Building the Kantorovich potential of four electrons on 13 sites of a square lattice

A finite lattice model has four electrons, at most one per site. The sites are A (1,0), B (2,0), C (0,1), D (1,1), E (2,1), F (3,1), G (0,2), H (1,2), J (2,2), K (3,2), L (1,3), M (2,3), P (3,3):

    A B
  C D E F
  G H J K
    L M P

The softened Coulomb pair energy 120/√(r² + 1) is rounded to w = 85, 69, 54, 49, 40, 38, 36, 32 at squared distances r² = 1, 2, 4, 5, 8, 9, 10, 13. The mean occupations are ρ = A 0.15, B 0.1, C 0.3, D 0.25, E 0.15, F 0.1, G 0.55, H 0.4, J 0.3, K 0.2, L 0.65, M 0.5, P 0.35. A plan is a mixture of configurations (lists of occupied sites) with these means, and V is the least mean repulsion of any plan. No quantum state with these occupations has less.

The pair energies are
   B  C  D  E  F  G  H  J  K  L  M  P
A 85 69 85 69 49 49 54 49 40 38 36 32
B    49 69 85 69 40 49 54 49 36 38 36
C       85 54 38 85 69 49 36 49 40 32
D          85 54 69 85 69 49 54 49 40
E             85 49 69 85 69 49 54 49
F                36 49 69 85 40 49 54
G                   85 54 38 69 49 36
H                      85 54 85 69 49
J                         85 69 85 69
K                            49 69 85
L                               85 54
M                                  85

Given any potential u on the sites, call a configuration's repulsion minus its sum of u its net energy. If c is the lowest of the 715 net energies, averaging gives V ≥ c + Σ u_i ρ_i. Start from u = 0. The lowest configurations are AFGP, BCLP, so V ≥ c = 49 + 49 + 32 + 36 + 54 + 36 = 256.

If every lowest configuration has at most k electrons in a set S, but ρ(S) > k, raising u on S by δ gains δ(ρ(S) − k), until a fuller configuration ties. Each step scans many sets for an S with a large gain. It lists the configurations that are lowest, then one that ties with them soonest and its present net energy.
1. S = CDGHJLM has ρ = 2.95 but gets at most 2 from AFGP, BCLP. BCLM has 3 there, at 297, so δ = 41. Now u = (0, 0, 41, 41, 0, 0, 41, 41, 41, 0, 41, 41, 0), c = 174, V ≥ 294.95.
2. S = EGHJKLMP has ρ = 3.1 but gets 2 from BCLM, BCLP, CFGM. BGLP has 3 there, at 271 − 41 − 41 = 189, so δ = 15. Now u = (0, 0, 41, 41, 15, 0, 56, 56, 56, 15, 56, 56, 15), c = 144, V ≥ 311.45.
3. S = EH has ρ = 0.55 but gets none from BCLM, BCLP, BGLP, CFGM. CELP has 1 there, at 287 − 41 − 15 − 56 − 15 = 160, so δ = 16. Now u = (0, 0, 41, 41, 31, 0, 56, 72, 56, 15, 56, 56, 15), c = 144, V ≥ 320.25.
4. S = DHJKLMP has ρ = 2.65 but gets at most 2 from BCLM, BCLP, BGLP, CELP, CFGM. CHKM has 3 there, at 337 − 41 − 72 − 15 − 56 = 153, so δ = 9. Now u = (0, 0, 41, 50, 31, 0, 56, 81, 65, 24, 65, 65, 24), c = 126, V ≥ 326.1.
5. S = ADEHJ has ρ = 1.25 but gets at most 1 from BCLM, BCLP, BGLP, CELP, CHKM. AGJM has 2 there, at 322 − 56 − 65 − 65 = 136, so δ = 10. Now u = (10, 0, 41, 60, 41, 0, 56, 91, 75, 24, 65, 65, 24), c = 116, V ≥ 328.6.
6. S = ABDEFHJKL has ρ = 2.3 but gets 2 from AGJM, CELP, CHKM. CHKL has 3 there, at 342 − 41 − 91 − 24 − 65 = 121, so δ = 5. Now u = (15, 5, 41, 65, 46, 5, 56, 96, 80, 29, 70, 65, 24), c = 106, V ≥ 330.1.
7. S = EFGHJKLMP has ρ = 3.2 but gets 3 from AGJM, CELP, CHKL, CHKM. EGLP has 4 there, at 306 − 46 − 56 − 70 − 24 = 110, so δ = 4. Now u = (15, 5, 41, 65, 50, 9, 60, 100, 84, 33, 74, 69, 28), c = 94, V ≥ 330.9.
8. S = BDFHJLMP has ρ = 2.65 but gets 2 from AGJM, CELP, CHKL, CHKM, EGLP. AHLP has 3 there, at 312 − 15 − 100 − 74 − 28 = 95, so δ = 1. Now u = (15, 6, 41, 66, 50, 10, 60, 101, 85, 33, 75, 70, 29), c = 92, V ≥ 331.55.
9. S = BDEFJKLM has ρ = 2.25 but gets at most 2 from AGJM, AHLP, CELP, CFHM, CHKL, CHKM, CHLP, CJLP, DGLP, EGLP. DGJM has 3 there, at 375 − 66 − 60 − 85 − 70 = 94, so δ = 2. Now u = (15, 8, 41, 68, 52, 12, 60, 101, 87, 35, 77, 72, 29), c = 88, V ≥ 332.05.
10. S = ABDEFHJKLMP has ρ = 3.15 but gets 3 from AGJM, CELP, CFHM, CHKL, CHKM, CJLP, DGJM, DGKL, DGKM, DGLP, EGLP. AHLP has 4 there, at 312 − 15 − 101 − 77 − 29 = 90, so δ = 2. Now u = (17, 10, 41, 70, 54, 14, 60, 103, 89, 37, 79, 74, 31), c = 82, V ≥ 332.35.
11. S = BLM has ρ = 1.25 but gets 1 from AGJM, AHLP, CELP, CFHM, CHKL, CHKM, CJLP, DGJM, DGKL, DGKM, DGLP, EGLP. BGHM has 2 there, at 330 − 10 − 60 − 103 − 74 = 83, so δ = 1. Now u = (17, 11, 41, 70, 54, 14, 60, 103, 89, 37, 80, 75, 31), c = 81, V ≥ 332.6.
12. S = FGHJKLMP has ρ = 3.05 but gets at most 3 from AGJM, AHLP, BGHM, CELM, CELP, CFHM, CHKL, CHKM, CJLP, DGJM, DGKL, DGKM, DGLP, EGLP. FGHM has 4 there, at 337 − 14 − 60 − 103 − 75 = 85, so δ = 4. Now u = (17, 11, 41, 70, 54, 18, 64, 107, 93, 41, 84, 79, 35), c = 69, V ≥ 332.8.
13. S = LM has ρ = 1.15 but gets 1 from AGJM, AHLP, BGHM, CFHM, CHKL, CHKM, CJLP, DGJM, DGKL, DGKM, DGLP, EGLP, FGHM. CELM has 2 there, at 331 − 41 − 54 − 84 − 79 = 73, so δ = 4. Now u = (17, 11, 41, 70, 54, 18, 64, 107, 93, 41, 88, 83, 35), c = 65, V ≥ 333.4.

No set is short now, yet the lowest configurations still can't be mixed into ρ. Maximizing over all potentials at once, a linear program, gives u = (15, 11, 38, 69, 49, 18, 62, 107, 94, 42, 94, 89, 35), c = 61 and V ≥ 333.5. Its lowest configurations do yield a plan, which attains that bound:
probability | configuration | repulsion | sum of u
0.2 | CJLP | 49 + 49 + 32 + 69 + 69 + 54 = 322 | 261
0.15 | AHLP | 54 + 38 + 32 + 85 + 49 + 54 = 312 | 251
0.1 | BGHM | 40 + 49 + 38 + 85 + 49 + 69 = 330 | 269
0.1 | DGJM | 69 + 69 + 49 + 54 + 49 + 85 = 375 | 314
0.1 | DGKL | 69 + 49 + 54 + 38 + 69 + 49 = 328 | 267
0.1 | EGLM | 49 + 49 + 54 + 69 + 49 + 85 = 355 | 294
0.1 | FGHM | 36 + 49 + 49 + 85 + 49 + 69 = 337 | 276
0.05 | CELM | 54 + 49 + 40 + 49 + 54 + 85 = 331 | 270
0.05 | CHKL | 69 + 36 + 49 + 54 + 85 + 49 = 342 | 281
0.05 | DGKM | 69 + 49 + 49 + 38 + 49 + 69 = 323 | 262
Hence V = 0.2·322 + 0.15·312 + 0.1·330 + 0.1·375 + 0.1·328 + 0.1·355 + 0.1·337 + 0.05·331 + 0.05·342 + 0.05·323 = 333.5, which is 106.93 below the mean field, Σ_{i<j} w_ij ρ_i ρ_j ≈ 440.43. Relative to that 106.93, the gap was 72% initially, 12% after step 3, 2.4% after step 7, 1.1% after step 10 and 0.094% after step 13.